From DQ towards DQG, one inequality at a time: triplet stannylene (SnH₂) with Sn–H at 2.1 Å, (6e, 6o)

The model geometry, chosen for the triplet, is C2v, with these bond lengths in Å: each Sn–H 1.72. Angle: H1–Sn–H2 119°. From there Sn–H1 and Sn–H2 are set to 2.1 Å, the pieces moving rigidly. H is the Coulomb Hamiltonian of 6 electrons in the 6 natural orbitals of a ³B₁ CASSCF/def2-SVP (core potential on Sn) solution, with 9 inner orbitals (4 a₁, 1 a₂, 2 b₁, 2 b₂) kept full. This finite model is defined by its integrals in double precision, and its lower bounds say nothing about the continuum.

Orbitals (C2v labels; main atomic weights):
1 (a₁): σ(Sn–H); Sn 5s 69%, H 1s 29%
2 (b₂): σ(Sn–H); H 1s 60%, Sn 5p 39%
3 (a₁): σ*(Sn–H); Sn 5p 44%, H 1s 32%
4 (b₁): Sn 5pπ
5 (a₁): σ*(Sn–H); Sn 5p 50%, H 1s 39%
6 (b₂): σ*(Sn–H); Sn 5p 57%, H 1s 40%

The determinant Φ with occupations |221100⟩ and unpaired spins up lies at −214.3918 hartree. E is H's lowest triplet eigenvalue, in millihartree (mEh) from there, and −E will be called the correlation energy. Starting from the DQ lower bound, how much does each short violated inequality of type G buy?

Energy bounds are rounded outwards (lower ones down, upper ones up). The gaps and percentages that follow come from the printed numbers.

⟨H⟩ is linear in the one- and two-electron density matrices (the moments), so its minimum under conditions that every state obeys is a lower bound, here certified in interval arithmetic. The minimizing moments are called the optimum. With annihilators a, occupations n = a†a and their total N, ⟨B†B⟩ ≥ 0 for any linear combination B of monomials aa (D), a†a† (Q) or a†a (G). With S_z = S = 1, the sum rules are ⟨X(N↑ − 4)⟩ = ⟨X(N↓ − 2)⟩ = ⟨XS₊⟩ = 0 for X = 1 or a†a.

Full CI (51 ³B₁ functions) gives a state Ψ with the leading weights |221100⟩ 0.918, |202110⟩ 0.014, |121110⟩ 0.010, |111111⟩ 0.0096, |210111⟩ 0.0093, |211101⟩ 0.0092 and occupations 1.961, 1.904, 1.009, 1.000, 0.072, 0.053. Ψ proves E ≤ −54.86 and is numerically exact, so a lower bound's gap to that is its own slack. DQ gives E ≥ −80.1, a gap of 46% of the correlation energy, and DQG gives E ≥ −57.22 (4.3%, in 0.1 s). Each step below finds a few monomials that expose a violation in the last optimum, imposes the condition on all their combinations (a small block of its matrix), and minimizes again. Progress is given as a share of the way from DQ to DQG. Moments are uncertified, and those of the DQ optimum include the occupations 1.924, 1.891, 1.027, 0.988, 0.090, 0.082.

Step 1. The optimum violates G on orbitals 1 [σ(Sn–H)] and 3 [σ*(Sn–H)]. Take B₁ = a†₃↑a₁↓ and B₂ = a†₁↑a₁↓.
rounded mean of | Ψ | DQ
B₁†B₁ = n₁↓(1−n₃↑) = n₁↓ − n₁↓n₃↑ | 0.017 | −0.003
B₂†B₂ = (1−n₁↑)n₁↓ = n₁↓ − n₁↑n₁↓ | 0.008 | −0.005
B₁†B₂ = −n₁↓a†₁↑a₃↑ | 0.010 | 0.023
The last column's −0.005 for B₂ is already impossible, and the cross term makes it worse. For B = B₁ − B₂, ⟨B†B⟩ = −0.003 − 0.005 − 2×0.023 = −0.054, against 0.005 in Ψ. Then E ≥ −76.6, up by 3.5, and 15% of the way.

Step 2. The optimum violates G on orbitals 5, 6 [σ*(Sn–H)]. For B = a†₅↑a₆↓, B†B = (1−n₅↑)n₆↓ = n₆↓ − n₅↑n₆↓ has the mean 0.009 in Ψ, but −0.018 in that optimum. Then E ≥ −76.3, up by 0.3, and 17% of the way.

Step 3. The optimum violates G on orbitals 5, 6 [σ*(Sn–H)]. Take B₁ = a†₆↑a₅↓ and B₂ = a†₅↑a₆↓.
rounded mean of | Ψ | after step 2
B₁†B₁ = n₅↓(1−n₆↑) = n₅↓ − n₅↓n₆↑ | 0.014 | 0.003
B₂†B₂ = (1−n₅↑)n₆↓ = n₆↓ − n₅↑n₆↓ | 0.009 | 0.000
B₁†B₂ = a†₅↓a₆↑a†₅↑a₆↓ = −a†₅↑a†₅↓a₆↓a₆↑ | −0.010 | −0.018
In the last column B₂ has a mean square of about zero, which by Cauchy–Schwarz leaves no room for such a cross term. For B = B₁ + B₂, ⟨B†B⟩ = 0.003 + 0.000 − 2×0.018 = −0.033, against 0.003 in Ψ. Then E ≥ −75.5, up by 0.8, and 20% of the way.

Step 4. The optimum violates G on orbital 4 [Sn 5pπ]. For B = a†₄↑a₄↓, B†B = (1−n₄↑)n₄↓ = n₄↓ − n₄↑n₄↓ has the mean 0.003 in Ψ, but −0.013 in that optimum. Then E ≥ −75.3, up by 0.2, and 21% of the way.

Step 5. The optimum violates G on orbitals 5, 6 [σ*(Sn–H)]. Take B₁ = a†₆↑a₆↓ and B₂ = a†₅↑a₅↓.
rounded mean of | Ψ | after step 4
B₁†B₁ = (1−n₆↑)n₆↓ = n₆↓ − n₆↑n₆↓ | 0.011 | −0.002
B₂†B₂ = (1−n₅↑)n₅↓ = n₅↓ − n₅↑n₅↓ | 0.009 | −0.003
B₁†B₂ = a†₆↓a₆↑a†₅↑a₅↓ = a†₅↑a†₆↓a₆↑a₅↓ | −0.009 | −0.012
The last column's −0.003 for B₂ is already impossible, and the cross term makes it worse. For B = B₁ + B₂, ⟨B†B⟩ = −0.002 − 0.003 − 2×0.012 = −0.029, against 0.002 in Ψ. Then E ≥ −74.3, up by 1.0, and 25% of the way.

Step 6. The optimum violates G on orbitals 1 [σ(Sn–H)], 4 [Sn 5pπ] and 5 [σ*(Sn–H)]. Take B₁ = a†₅↑a₁↓ and B₂ = a†₄↑a₄↓.
rounded mean of | Ψ | after step 5
B₁†B₁ = n₁↓(1−n₅↑) = n₁↓ − n₁↓n₅↑ | 0.942 | 0.925
B₂†B₂ = (1−n₄↑)n₄↓ = n₄↓ − n₄↑n₄↓ | 0.003 | 0.000
B₁†B₂ = a†₁↓a₅↑a†₄↑a₄↓ = −a†₁↓a†₄↑a₅↑a₄↓ | −0.038 | −0.099
In the last column B₂ has a mean square of about zero, which by Cauchy–Schwarz leaves no room for such a cross term. For B = B₁ + 6B₂, ⟨B†B⟩ = 0.925 + 36×0.000 − 12×0.099 = −0.263, against 0.594 in Ψ. Then E ≥ −74.1, up by 0.2, and 26% of the way.

Step 7. The optimum violates G on orbitals 1, 2 [σ(Sn–H)] and 3, 6 [σ*(Sn–H)]. Take B₁ = a†₆↓a₂↓, B₂ = a†₂↑a₆↑ and B₃ = a†₁↓a₃↓.
rounded mean of | Ψ | after step 6
B₁†B₁ = n₂↓(1−n₆↓) = n₂↓ − n₂↓n₆↓ | 0.940 | 0.929
B₂†B₂ = (1−n₂↑)n₆↑ = n₆↑ − n₂↑n₆↑ | 0.015 | 0.041
B₃†B₃ = (1−n₁↓)n₃↓ = n₃↓ − n₁↓n₃↓ | 0.013 | 0.033
B₁†B₂ = a†₂↓a₆↓a†₂↑a₆↑ = a†₂↑a†₂↓a₆↓a₆↑ | −0.078 | −0.150
B₁†B₃ = a†₂↓a₆↓a†₁↓a₃↓ = a†₁↓a†₂↓a₆↓a₃↓ | 0.019 | 0.158
B₂†B₃ = a†₆↑a₂↑a†₁↓a₃↓ = −a†₁↓a†₆↑a₃↓a₂↑ | −0.002 | 0.003
For B = B₁ + 2B₂ − 3B₃, the last column gives ⟨B†B⟩ = 0.929 + 4×0.041 + 9×0.033 − 4×0.150 − 6×0.158 − 12×0.003 = −0.194, against 0.715 in Ψ. Then E ≥ −73.6, up by 0.5, and 28% of the way.

Step 8. The optimum violates G on orbitals 4 [Sn 5pπ] and 5 [σ*(Sn–H)]. For B = a†₅↑a₄↓, B†B = n₄↓(1−n₅↑) = n₄↓ − n₄↓n₅↑ has the mean 0.001 in Ψ, but −0.009 in that optimum. Then E ≥ −73.5, up by 0.1, and 29% of the way.

Step 9. The optimum violates G on orbitals 1, 2 [σ(Sn–H)] and 3 [σ*(Sn–H)]. Take B₁ = a†₂↑a₁↓ and B₂ = a†₃↑a₂↓.
rounded mean of | Ψ | after step 8
B₁†B₁ = n₁↓(1−n₂↑) = n₁↓ − n₁↓n₂↑ | 0.030 | 0.018
B₂†B₂ = n₂↓(1−n₃↑) = n₂↓ − n₂↓n₃↑ | 0.010 | −0.003
B₁†B₂ = a†₁↓a₂↑a†₃↑a₂↓ = a†₁↓a†₃↑a₂↓a₂↑ | −0.014 | −0.015
The last column's −0.003 for B₂ is already impossible, and the cross term makes it worse. For B = B₁ + B₂, ⟨B†B⟩ = 0.018 − 0.003 − 2×0.015 = −0.015, against 0.012 in Ψ. Then E ≥ −73.3, up by 0.2, and 30% of the way.

Step 10. The optimum violates G on orbitals 1, 2 [σ(Sn–H)] and 3 [σ*(Sn–H)]. Take B₁ = a†₃↑a₁↓ and B₂ = a†₂↑a₂↓.
rounded mean of | Ψ | after step 9
B₁†B₁ = n₁↓(1−n₃↑) = n₁↓ − n₁↓n₃↑ | 0.017 | 0.007
B₂†B₂ = (1−n₂↑)n₂↓ = n₂↓ − n₂↑n₂↓ | 0.009 | −0.001
B₁†B₂ = a†₁↓a₃↑a†₂↑a₂↓ = −a†₁↓a†₂↑a₃↑a₂↓ | −0.012 | −0.015
The last column's −0.001 for B₂ is already impossible, and the cross term makes it worse. For B = B₁ + B₂, ⟨B†B⟩ = 0.007 − 0.001 − 2×0.015 = −0.024, against 0.002 in Ψ. Then E ≥ −72.8, up by 0.5, and 32% of the way.

Some later steps, taken in the same way:
step | type | the block's lowest eigenvalue | E ≥ | of the way | gap over −E
15 | G | −0.0099 | −71.9 | 36% | 31%
20 | G | −0.0073 | −71.5 | 38% | 30%
30 | G | −0.0054 | −70.2 | 43% | 28%
40 | G | −0.0030 | −69.9 | 45% | 27%

At step 10, withdrawing the block of step 1, 2, 3, 4, 5, 6, 7, 8, 9 or 10 would cost 2.6, under 0.1, 1.3, under 0.1, 0.9, 0.2, 0.6, 0.2, 0.6 or 0.5 mEh. After step 40, the whole matrix still has an eigenvalue of −0.096 in G.